Consistent marginals for the spin-(1, ½) XY asymmetric sawtooth chain with a field along x

Each cell n ∈ ℤ has spins aₙ and bₙ of lengths 1 and ½ (ħ = 1), and

H = Σₙ [aˣₙbˣₙ + 0.25 aʸₙbʸₙ + 1.5 bˣₙaˣₙ₊₁ + 0.375 bʸₙaʸₙ₊₁ + 0.75 aˣₙaˣₙ₊₁ + 0.1875 aʸₙaʸₙ₊₁ − aˣₙ − bˣₙ].

Bound the ground-state energy per cell, e, by requiring a cluster's density matrix to look translation invariant.

Gaps and percentages come from the printed, rounded numbers, unless stated otherwise.

On the consecutive sites a₁, b₁, a₂, b₂ (written a₁…b₂), sharing each term equally among its copies gives

K = (1/2) (aˣ₁bˣ₁ + aˣ₂bˣ₂) + (1/8) (aʸ₁bʸ₁ + aʸ₂bʸ₂) + (3/2) bˣ₁aˣ₂ + (3/8) bʸ₁aʸ₂ + (3/4) aˣ₁aˣ₂ + (3/16) aʸ₁aʸ₂ − (1/2) (aˣ₁ + aˣ₂ + bˣ₁ + bˣ₂),

whose translates add up to H. The lowest of the 36 levels of K is −2.0210. So e ≥ −2.021 (bounds are verified and rounded outwards). Averaged over translations, the true state has the same reduced density matrix (marginal) on a₁b₁ and a₂b₂, and minimizing ⟨K⟩ under that condition raises the bound to −1.280. To see what matters, each row below requires one more operator to have the same mean on all its copies in the cluster. Each was picked for its gain and simplicity, from up to 13 tried at that step.

operator | copies' means in the previous optimal density matrix | e ≥ | part of the full gain so far | lost if only this row is dropped (from unrounded values)
aˣₙbˣₙ | 0.49, −0.49 | −1.537 | 65% | 32%
bˣₙ | −0.01, 0.50 | −1.378 | 87% | 15%
aˣₙ | 0.99, −0.33 | −1.288 | 99% | 12%

The multipliers of these conditions add terms that cancel between translates. Rounded, they give the certificate

K′ = 0.9 aˣ₁bˣ₁ + 0.1 aˣ₂bˣ₂ + 0.125 aʸ₁bʸ₁ + 0.125 aʸ₂bʸ₂ + 1.5 bˣ₁aˣ₂ + 0.375 bʸ₁aʸ₂ + 0.75 aˣ₁aˣ₂ + 0.1875 aʸ₁aʸ₂ − 0.3 aˣ₁ − 0.7 aˣ₂ − 0.9 bˣ₁ − 0.1 bˣ₂.

The lowest of the 36 levels of K′ is −1.3236. So e ≥ −1.324. The last row's −1.288 uses the multipliers before rounding, and the full −1.280 uses all the conditions, in separate certificates.

On a₁…a₃, equal shares give −1.5976, and equal marginals on a₁b₁a₂ and a₂b₂a₃ give −1.26548.

operator | copies' means in the previous optimal density matrix | e ≥ | part of the full gain so far
aˣₙ | 1.00, −0.99, 1.00 | −1.2717 | 98%

Rounded, the multipliers of these conditions give

K″ = 0.5 aˣ₁bˣ₁ + 0.5 aˣ₂bˣ₂ + 0.125 aʸ₁bʸ₁ + 0.125 aʸ₂bʸ₂ + 0.75 bˣ₁aˣ₂ + 0.75 bˣ₂aˣ₃ + 0.1875 bʸ₁aʸ₂ + 0.1875 bʸ₂aʸ₃ + 0.375 aˣ₁aˣ₂ + 0.375 aˣ₂aˣ₃ + 0.09375 aʸ₁aʸ₂ + 0.09375 aʸ₂aʸ₃ − 0.25 aˣ₁ − 0.5 aˣ₂ − 0.25 aˣ₃ − 0.5 bˣ₁ − 0.5 bˣ₂.

The lowest of the 108 levels of K″ is −1.2788. So e ≥ −1.2788. The last row's −1.2717 uses the multipliers before rounding, and the full −1.26548 uses all the conditions, in separate certificates.

Matrix-product states of bond dimension χ give e ≤ −1.26479 (χ = 2) and −1.26491 (χ = 4 to 32). The best product state found has −1.25000, so the correlation energy is about 0.01491. The table's three lower bounds impose no condition, equal means for the terms of H, and equal marginals. The gap from the third to −1.26491 is given relative to the correlation energy.

best cluster tried of each length | states | no condition | terms of H | marginals | gap | time
a₁b₁a₂ | 18 | −1.527 | −1.286 | −1.286 | 141% | 0.3 s
a₁…b₂ | 36 | −2.021 | −1.285 | −1.280 | 101% | 0.02 s
a₁…a₃ | 108 | −1.5976 | −1.2699 | −1.26548 | 3.8% | 0.2 s
b₁…a₄ | 216 | −1.517 | −1.2682 | −1.26526 | 2.3% | 1 s

Hence −1.26526 ≤ e ≤ −1.26491. The lower bound comes from the marginals on b₁…a₄, by a separate certificate that is not printed. On b₁…a₄, operators outside H close 89% of the gap left at −1.2682.

uncertified mean | optimum on 4 spins | on 6 | trial state
aˣₙbˣₙ | −0.001 | −0.0004 | −0.0003
aʸₙbʸₙ | −0.011 | −0.029 | −0.030
bˣₙaˣₙ₊₁ | 0.00003 | −0.0003 | −0.0004
bʸₙaʸₙ₊₁ | −0.030 | −0.039 | −0.039
aˣₙaˣₙ₊₁ | −0.967 | −0.981 | −0.982
aʸₙaʸₙ₊₁ | −0.219 | −0.045 | −0.037
aˣₙ | 0.002 | 0.005 | 0.005
bˣₙ | 0.496 | 0.493 | 0.493

The optimum has entropy under 0.01 bits on a₁…b₂ but 1.17 on a₁b₁, a drop that no translation-invariant state can have. On b₁…a₄ the drop is 0.38 bits.

With coefficient g on O = aˣₙ + bˣₙ, equal marginals within a₁…a₃ and freshly optimized trial states with χ ≤ 16 give:

g | e ≥ | e ≤ | product state | gap | ⟨O⟩ at the optimum | in the trial state
−0.25 | −1.02750 | −1.02712 | −1.00000 | 1.4% | 0.001 | 0.0004
−0.5 | −1.02799 | −1.02732 | −1.00828 | 3.5% | 0.012 | 0.002
−1 | −1.26548 | −1.26491 | −1.25000 | 3.8% | 0.498 | 0.498
−1.5 | −1.51477 | −1.51418 | −1.50000 | 4.2% | 0.499 | 0.499
−2 | −1.76443 | −1.76379 | −1.75000 | 4.6% | 0.500 | 0.499